Ranking 4 shapes of H₆⁵⁺

Shape I: Sites 1–6 are fixed at (0,0,1), (1,1,0), (2,0,1), (3,1,0), (3,1,2) and (4,2,1), in units of 1.8/√3.
Shape II: Sites 1–6 are fixed at (0,0,0), (0,2,2), (1,1,1), (1,1,3), (2,2,2) and (3,3,3), in units of 1.8/√3.
Shape III: Sites 1–6 are fixed at (0,0,2), (1,1,1), (1,1,3), (2,2,0), (2,2,2) and (2,2,4), in units of 1.8/√3.
Shape IV: Sites 1–6 are fixed at (0,0,0), (0,0,2), (0,0,4), (1,1,1), (1,1,3) and (1,1,5), in units of 1.8/√3.
Each site holds a proton. An electron in ℝ³ has H = −½Δ − Σ Zᵢ/rᵢ in atomic units, Zᵢ being the 6 charges and rᵢ its distances to them. How do I, II, III and IV rank by the ground energy E, and by E + U with the nuclear repulsion U?

Bounds are rounded outwards (lower ones down, upper ones up). Differences and the percentage come from the printed bounds.

First, each one's point group, its repulsion, and the upper bound from an atomic orbital exp(−Zᵢrᵢ) on the best site:
I (C₁): U = 6/1.8 + 3/√4.32 + 2/√8.64 + 3/√11.88 + 1/√21.6 is in [6.542676, 6.542677]. Site 3 feels the potential 3/1.8 + 1/2.08 + 1/2.94 ≈ 2.49, and gives E ≤ −2.83.
II (C₂): U = 6/1.8 + 2/√4.32 + 2/√8.64 + 2/√11.88 + 2/3.6 + 1/5.4 is in [6.296997, 6.296998]. Site 3 feels the potential 3/1.8 + 1/2.08 + 1/3.6 ≈ 2.43, and gives E ≤ −2.77.
III (C₂v): U = 6/1.8 + 3/√4.32 + 1/√8.64 + 2/√11.88 + 2/3.6 + 1/√17.28 is in [6.493292, 6.493293]. Site 2 feels the potential 3/1.8 + 1/2.08 + 1/3.45 ≈ 2.44, and gives E ≤ −2.78.
IV (C₂h): U = 5/1.8 + 4/√4.32 + 3/√11.88 + 2/√17.28 + 1/5.4 is in [6.238977, 6.238978]. Site 2 feels the potential 2/1.8 + 2/2.08 + 1/3.45 ≈ 2.36, and gives E ≤ −2.73.

By Lieb's monotonicity theorem, E can't fall if none of the 15 distances shrinks. No matching of equal nuclei does that for any two of I, II, III and IV.

Write E = −k²/2. Relative to −½Δ + k²/2, each k/rᵢ has the eigenvalue 1/n on the nth shell of Sturmians (hydrogen orbitals with exponent k) about its site. Raising these to 1/(N+1) past shell N can only strengthen the attraction, and dropping them only weaken it, so finite matrices enclose E (Birman–Schwinger). The table has these enclosures, and how many of the 6 pairs they order.
N | I | II | III | IV | by E | by E+U | time
2 | [−3.87, −2.06] | [−3.88, −2.05] | [−3.88, −2.04] | [−3.85, −1.95] | 0 | 0 | 0.1 s
4 | [−3.24, −2.98] | [−3.24, −2.90] | [−3.24, −2.98] | [−3.14, −2.79] | 0 | 0 | 0.2 s
6 | [−3.199, −3.156] | [−3.181, −3.130] | [−3.197, −3.156] | [−3.080, −3.018] | 3 | 5 | 0.3 s
8 | [−3.191, −3.174] | [−3.172, −3.154] | [−3.189, −3.172] | [−3.070, −3.050] | 4 | 6 | 1.5 s

N = 8 leaves open I/III, II/III in E. The ground state is invariant under its point group, and the same shells give a floor ρ under the second invariant level. So an invariant Gaussian trial function with variance σ² has Temple's E ≥ ⟨H⟩ − σ²/(ρ − ⟨H⟩).
I: 678 functions (31 s) give E ≤ ⟨H⟩ ≤ −3.184886 and σ² ≤ 5.36×10⁻⁵; with ρ = −2.67, E(I) ≥ −3.184886 − 5.36×10⁻⁵/0.514886 ≥ −3.18500.
II: 339 functions (19 s) give E ≤ ⟨H⟩ ≤ −3.1656342 and σ² ≤ 4.75×10⁻⁵; with ρ = −2.39, E(II) ≥ −3.1656342 − 4.75×10⁻⁵/0.7756342 ≥ −3.165696.
III: 284 functions (22 s) give E ≤ ⟨H⟩ ≤ −3.182941 and σ² ≤ 9.04×10⁻⁵; with ρ = −2.53, E(III) ≥ −3.182941 − 9.04×10⁻⁵/0.652941 ≥ −3.18308.

With the best bounds above, the differences in E are III − I in [0.00180, 0.00206], II − III in [0.01724, 0.01745] and IV − II in [0.095, 0.116]. So I < III < II < IV. The widest enclosure is 17% of the least difference between I and IV, 0.114886. The differences in E + U are IV − II in [0.037, 0.058], III − IV in [0.121, 0.142] and I − III in [0.04732, 0.04758]. So II < IV < III < I. II beats IV although its nuclei repel more.